From DQ towards DQG, one inequality at a time: HGeCH, (8e, 8o)

The model geometry is planar Cs, with these bond lengths in Å: Ge–C 1.71; C–H1 1.09; Ge–H2 1.53. Angles: H1–C–Ge 148°, H2–Ge–C 127°. Dihedral: H1–C–Ge–H2 180°. H is the Coulomb Hamiltonian of 8 electrons in the 8 natural orbitals of a ¹A′ CASSCF/cc-pVDZ solution, with 16 inner orbitals (12 a′, 4 a″) kept full. This finite model is defined by its integrals in double precision, and its lower bounds say nothing about the continuum.

Orbitals (Cs labels; main atomic weights):
1 (a′): σ(Ge–C, Ge–H2); Ge 4s 45%, C 2p 19%, H2 1s 16%
2 (a′): σ(Ge–C, Ge–H2); Ge 4p 38%, H2 1s 32%
3 (a″): π(Ge–C); C 2p 56%, Ge 4p 44%
4 (a′): in-plane π(Ge–C); Ge 4p 42%, C 2p 37%
5 (a′): in-plane π*(Ge–C); C 2p 55%, Ge 4p 28%
6 (a″): π*(Ge–C); Ge 4p 55%, C 2p 44%
7 (a′): σ*(Ge–C, Ge–H2); Ge 4s 28%, Ge 4p 27%, H2 1s 21%
8 (a′): σ*(Ge–C, Ge–H2); Ge 4p 55%, H2 1s 21%

The determinant Φ with occupations |22220000⟩ lies at −2114.1922 hartree. E is H's lowest singlet eigenvalue, in millihartree (mEh) from there, and −E will be called the correlation energy. Starting from the DQ lower bound, how much does each short violated inequality of type G buy?

Energy bounds are rounded outwards (lower ones down, upper ones up). The gaps and percentages that follow come from the printed numbers.

⟨H⟩ is linear in the one- and two-electron density matrices (the moments), so its minimum under conditions that every state obeys is a lower bound, here certified in interval arithmetic. The minimizing moments are called the optimum. With annihilators a, occupations n = a†a and their total N, ⟨B†B⟩ ≥ 0 for any linear combination B of monomials aa (D), a†a† (Q) or a†a (G). The moments are spin-invariant, and obey the sum rules ⟨X(N − 8)⟩ = ⟨XS_z⟩ = 0 for X = 1 or a†a.

Full CI (924 ¹A′ functions) gives a state Ψ with the leading weights |22220000⟩ 0.844, |22202000⟩ 0.051, |22111100⟩ 0.032, |22020200⟩ 0.026, |22002200⟩ 0.0048, |12120110⟩ 0.0039 and occupations 1.982, 1.961, 1.888, 1.836, 0.169, 0.113, 0.034, 0.017. Ψ proves E ≤ −137.04 and is numerically exact, so a lower bound's gap to that is its own slack. DQ gives E ≥ −774.9, a gap of 465% of the correlation energy, and DQG gives E ≥ −156.69 (14%, in 0.3 s). Each step below finds a few monomials that expose a violation in the last optimum, imposes the condition on all their combinations (a small block of its matrix), and minimizes again. Progress is given as a share of the way from DQ to DQG. Moments are uncertified, and those of the DQ optimum include the occupations 1.603, 1.366, 1.281, 1.342, 0.863, 0.638, 0.585, 0.322.

Step 1. The optimum violates G on orbitals 5 [in-plane π*(Ge–C)], 6 [π*(Ge–C)] and 7 [σ*(Ge–C, Ge–H2)]. Take B₁ = a†₆↑a₅↑ and B₂ = a†₆↑a₇↑.
rounded mean of | Ψ | DQ
B₁†B₁ = n₅↑(1−n₆↑) = n₅↑ − n₅↑n₆↑ | 0.077 | 0.217
B₂†B₂ = (1−n₆↑)n₇↑ = n₇↑ − n₆↑n₇↑ | 0.015 | −0.016
B₁†B₂ = (1 − n₆↑)a†₅↑a₇↑ | 0.000 | −0.228
The last column's −0.016 for B₂ is already impossible, and the cross term makes it worse. For B = B₁ + B₂, ⟨B†B⟩ = 0.217 − 0.016 − 2×0.228 = −0.255, against 0.092 in Ψ. Then E ≥ −771.9, up by 3.0, and 0.5% of the way.

Step 2. The optimum violates G on orbitals 3 [π(Ge–C)], 4 [in-plane π(Ge–C)], 5 [in-plane π*(Ge–C)] and 6 [π*(Ge–C)]. Take B₁ = a†₅↑a₄↑, B₂ = a†₄↓a₅↓ and B₃ = a†₃↑a₆↑.
rounded mean of | Ψ | after step 1
B₁†B₁ = n₄↑(1−n₅↑) = n₄↑ − n₄↑n₅↑ | 0.907 | 0.343
B₂†B₂ = (1−n₄↓)n₅↓ = n₅↓ − n₄↓n₅↓ | 0.074 | 0.130
B₃†B₃ = (1−n₃↑)n₆↑ = n₆↑ − n₃↑n₆↑ | 0.049 | 0.126
B₁†B₂ = a†₄↑a₅↑a†₄↓a₅↓ = a†₄↑a†₄↓a₅↓a₅↑ | −0.225 | −0.258
B₁†B₃ = a†₄↑a₅↑a†₃↑a₆↑ = −a†₃↑a†₄↑a₆↑a₅↑ | −0.036 | −0.253
B₂†B₃ = a†₅↓a₄↓a†₃↑a₆↑ = −a†₃↑a†₅↓a₆↑a₄↓ | 0.016 | −0.150
For B = B₁ + B₂ + B₃, the last column gives ⟨B†B⟩ = 0.343 + 0.130 + 0.126 − 2×0.258 − 2×0.253 − 2×0.150 = −0.723, against 0.540 in Ψ. Then E ≥ −766.3, up by 5.6, and 1.4% of the way.

Step 3. The optimum violates G on orbitals 1 [σ(Ge–C, Ge–H2)], 5 [in-plane π*(Ge–C)] and 6 [π*(Ge–C)]. Take B₁ = a†₆↑a₆↓ and B₂ = a†₁↑a₅↓.
rounded mean of | Ψ | after step 2
B₁†B₁ = (1−n₆↑)n₆↓ = n₆↓ − n₆↑n₆↓ | 0.022 | 0.036
B₂†B₂ = (1−n₁↑)n₅↓ = n₅↓ − n₁↑n₅↓ | 0.002 | −0.025
B₁†B₂ = a†₆↓a₆↑a†₁↑a₅↓ = a†₁↑a†₆↓a₆↑a₅↓ | 0.000 | 0.087
The last column's −0.025 for B₂ is already impossible, and the cross term makes it worse. For B = B₁ − B₂, ⟨B†B⟩ = 0.036 − 0.025 − 2×0.087 = −0.163, against 0.024 in Ψ. Then E ≥ −765.4, up by 0.9, and 1.5% of the way.

Step 4. The optimum violates G on orbitals 1 [σ(Ge–C, Ge–H2)], 4 [in-plane π(Ge–C)], 5 [in-plane π*(Ge–C)] and 7, 8 [σ*(Ge–C, Ge–H2)]. Take B₁ = a†₄↑a₁↑, B₂ = a†₄↑a₇↑ and B₃ = a†₅↓a₈↓.
rounded mean of | Ψ | after step 3
B₁†B₁ = n₁↑(1−n₄↑) = n₁↑ − n₁↑n₄↑ | 0.081 | 0.171
B₂†B₂ = (1−n₄↑)n₇↑ = n₇↑ − n₄↑n₇↑ | 0.004 | 0.149
B₃†B₃ = (1−n₅↓)n₈↓ = n₈↓ − n₅↓n₈↓ | 0.007 | 0.014
B₁†B₂ = (1 − n₄↑)a†₁↑a₇↑ | 0.001 | 0.161
B₁†B₃ = a†₁↑a₄↑a†₅↓a₈↓ = a†₁↑a†₅↓a₈↓a₄↑ | 0.003 | 0.099
B₂†B₃ = a†₇↑a₄↑a†₅↓a₈↓ = −a†₅↓a†₇↑a₈↓a₄↑ | 0.000 | −0.080
For B = B₁ − B₂ − B₃, the last column gives ⟨B†B⟩ = 0.171 + 0.149 + 0.014 − 2×0.161 − 2×0.099 − 2×0.080 = −0.346, against 0.084 in Ψ. Then E ≥ −764.4, up by 1.0, and 1.7% of the way.

Step 5. The optimum violates G on orbitals 1, 2 [σ(Ge–C, Ge–H2)], 3 [π(Ge–C)], 4 [in-plane π(Ge–C)], 5 [in-plane π*(Ge–C)] and 6 [π*(Ge–C)]. Take B₁ = a†₅↑a₄↑, B₂ = a†₃↓a₆↓ and B₃ = a†₁↑a₂↑.
rounded mean of | Ψ | after step 4
B₁†B₁ = n₄↑(1−n₅↑) = n₄↑ − n₄↑n₅↑ | 0.907 | 0.425
B₂†B₂ = (1−n₃↓)n₆↓ = n₆↓ − n₃↓n₆↓ | 0.049 | 0.258
B₃†B₃ = (1−n₁↑)n₂↑ = n₂↑ − n₁↑n₂↑ | 0.009 | 0.076
B₁†B₂ = a†₄↑a₅↑a†₃↓a₆↓ = −a†₃↓a†₄↑a₆↓a₅↑ | −0.103 | −0.325
B₁†B₃ = a†₄↑a₅↑a†₁↑a₂↑ = a†₁↑a†₄↑a₅↑a₂↑ | 0.000 | −0.130
B₂†B₃ = a†₆↓a₃↓a†₁↑a₂↑ = a†₁↑a†₆↓a₃↓a₂↑ | 0.000 | −0.108
For B = B₁ + B₂ + B₃, the last column gives ⟨B†B⟩ = 0.425 + 0.258 + 0.076 − 2×0.325 − 2×0.130 − 2×0.108 = −0.367, against 0.759 in Ψ. Then E ≥ −761.9, up by 2.5, and 2.1% of the way.

Step 6. The optimum violates G on orbitals 1 [σ(Ge–C, Ge–H2)], 3 [π(Ge–C)], 6 [π*(Ge–C)] and 7 [σ*(Ge–C, Ge–H2)]. Take B₁ = a†₇↓a₆↓ and B₂ = a†₁↑a₃↑.
rounded mean of | Ψ | after step 5
B₁†B₁ = n₆↓(1−n₇↓) = n₆↓ − n₆↓n₇↓ | 0.055 | 0.111
B₂†B₂ = (1−n₁↑)n₃↑ = n₃↑ − n₁↑n₃↑ | 0.008 | 0.073
B₁†B₂ = a†₆↓a₇↓a†₁↑a₃↑ = a†₁↑a†₆↓a₇↓a₃↑ | 0.008 | 0.162
In the last column the cross term's size exceeds the Cauchy–Schwarz limit √(0.111×0.073) = 0.090. For B = B₁ − B₂, ⟨B†B⟩ = 0.111 + 0.073 − 2×0.162 = −0.140, against 0.047 in Ψ. Then E ≥ −761.0, up by 0.9, and 2.2% of the way.

Step 7. The optimum violates G on orbitals 3 [π(Ge–C)], 4 [in-plane π(Ge–C)], 5 [in-plane π*(Ge–C)] and 6 [π*(Ge–C)]. Take B₁ = a†₆↓a₃↓, B₂ = a†₃↑a₆↑ and B₃ = a†₄↑a₅↑.
rounded mean of | Ψ | after step 6
B₁†B₁ = n₃↓(1−n₆↓) = n₃↓ − n₃↓n₆↓ | 0.936 | 0.606
B₂†B₂ = (1−n₃↑)n₆↑ = n₆↑ − n₃↑n₆↑ | 0.049 | 0.300
B₃†B₃ = (1−n₄↑)n₅↑ = n₅↑ − n₄↑n₅↑ | 0.074 | 0.242
B₁†B₂ = a†₃↓a₆↓a†₃↑a₆↑ = a†₃↑a†₃↓a₆↓a₆↑ | −0.169 | −0.339
B₁†B₃ = a†₃↓a₆↓a†₄↑a₅↑ = −a†₃↓a†₄↑a₆↓a₅↑ | −0.103 | −0.282
B₂†B₃ = a†₆↑a₃↑a†₄↑a₅↑ = −a†₄↑a†₆↑a₅↑a₃↑ | 0.043 | −0.109
For B = B₁ + B₂ + B₃, the last column gives ⟨B†B⟩ = 0.606 + 0.300 + 0.242 − 2×0.339 − 2×0.282 − 2×0.109 = −0.312, against 0.601 in Ψ. Then E ≥ −759.2, up by 1.8, and 2.5% of the way.

Step 8. The optimum violates G on orbitals 1, 2 [σ(Ge–C, Ge–H2)], 5 [in-plane π*(Ge–C)] and 8 [σ*(Ge–C, Ge–H2)]. Take B₁ = a†₈↓a₅↓, B₂ = a†₂↓a₅↓ and B₃ = a†₁↑a₂↑.
rounded mean of | Ψ | after step 7
B₁†B₁ = n₅↓(1−n₈↓) = n₅↓ − n₅↓n₈↓ | 0.084 | 0.285
B₂†B₂ = (1−n₂↓)n₅↓ = n₅↓ − n₂↓n₅↓ | 0.006 | 0.149
B₃†B₃ = (1−n₁↑)n₂↑ = n₂↑ − n₁↑n₂↑ | 0.009 | 0.104
B₁†B₂ = −n₅↓a†₂↓a₈↓ | 0.000 | 0.119
B₁†B₃ = a†₅↓a₈↓a†₁↑a₂↑ = a†₁↑a†₅↓a₈↓a₂↑ | 0.003 | 0.157
B₂†B₃ = a†₅↓a₂↓a†₁↑a₂↑ = a†₁↑a†₅↓a₂↓a₂↑ | 0.000 | −0.135
For B = B₁ − B₂ − B₃, the last column gives ⟨B†B⟩ = 0.285 + 0.149 + 0.104 − 2×0.119 − 2×0.157 − 2×0.135 = −0.284, against 0.093 in Ψ. Then E ≥ −757.3, up by 1.9, and 2.8% of the way.

Step 9. The optimum violates G on orbitals 1, 2 [σ(Ge–C, Ge–H2)], 4 [in-plane π(Ge–C)] and 5 [in-plane π*(Ge–C)]. Take B₁ = a†₂↑a₄↓ and B₂ = a†₁↑a₅↓.
rounded mean of | Ψ | after step 8
B₁†B₁ = (1−n₂↑)n₄↓ = n₄↓ − n₂↑n₄↓ | 0.015 | 0.059
B₂†B₂ = (1−n₁↑)n₅↓ = n₅↓ − n₁↑n₅↓ | 0.002 | 0.033
B₁†B₂ = a†₄↓a₂↑a†₁↑a₅↓ = −a†₁↑a†₄↓a₅↓a₂↑ | 0.000 | 0.101
In the last column the cross term's size exceeds the Cauchy–Schwarz limit √(0.059×0.033) = 0.044. For B = B₁ − B₂, ⟨B†B⟩ = 0.059 + 0.033 − 2×0.101 = −0.110, against 0.017 in Ψ. Then E ≥ −756.7, up by 0.6, and 2.9% of the way.

Step 10. The optimum violates G on orbitals 4 [in-plane π(Ge–C)], 5 [in-plane π*(Ge–C)] and 7 [σ*(Ge–C, Ge–H2)]. Take B₁ = a†₄↑a₇↓ and B₂ = a†₅↑a₇↓.
rounded mean of | Ψ | after step 9
B₁†B₁ = (1−n₄↑)n₇↓ = n₇↓ − n₄↑n₇↓ | 0.004 | 0.128
B₂†B₂ = (1−n₅↑)n₇↓ = n₇↓ − n₅↑n₇↓ | 0.012 | −0.010
B₁†B₂ = −n₇↓a†₅↑a₄↑ | 0.000 | 0.106
The last column's −0.010 for B₂ is already impossible, and the cross term makes it worse. For B = B₁ − B₂, ⟨B†B⟩ = 0.128 − 0.010 − 2×0.106 = −0.094, against 0.016 in Ψ. Then E ≥ −756.1, up by 0.6, and 3.0% of the way.

Some later steps, taken in the same way:
step | type | the block's lowest eigenvalue | E ≥ | of the way | gap over −E
15 | G | −0.054 | −747.3 | 4.5% | 445%
20 | G | −0.047 | −744.5 | 4.9% | 443%
30 | G | −0.021 | −741.0 | 5.5% | 441%
40 | G | −0.0068 | −739.7 | 5.7% | 440%

At step 10, withdrawing the block of step 1, 2, 3, 4, 5, 6, 7, 8, 9 or 10 would cost 2.6, 9.2, under 0.1, 1.4, 1.8, 2.0, 3.2, 2.0, 0.9 or 0.6 mEh. After step 40, the whole matrix still has an eigenvalue of −1.5 in G.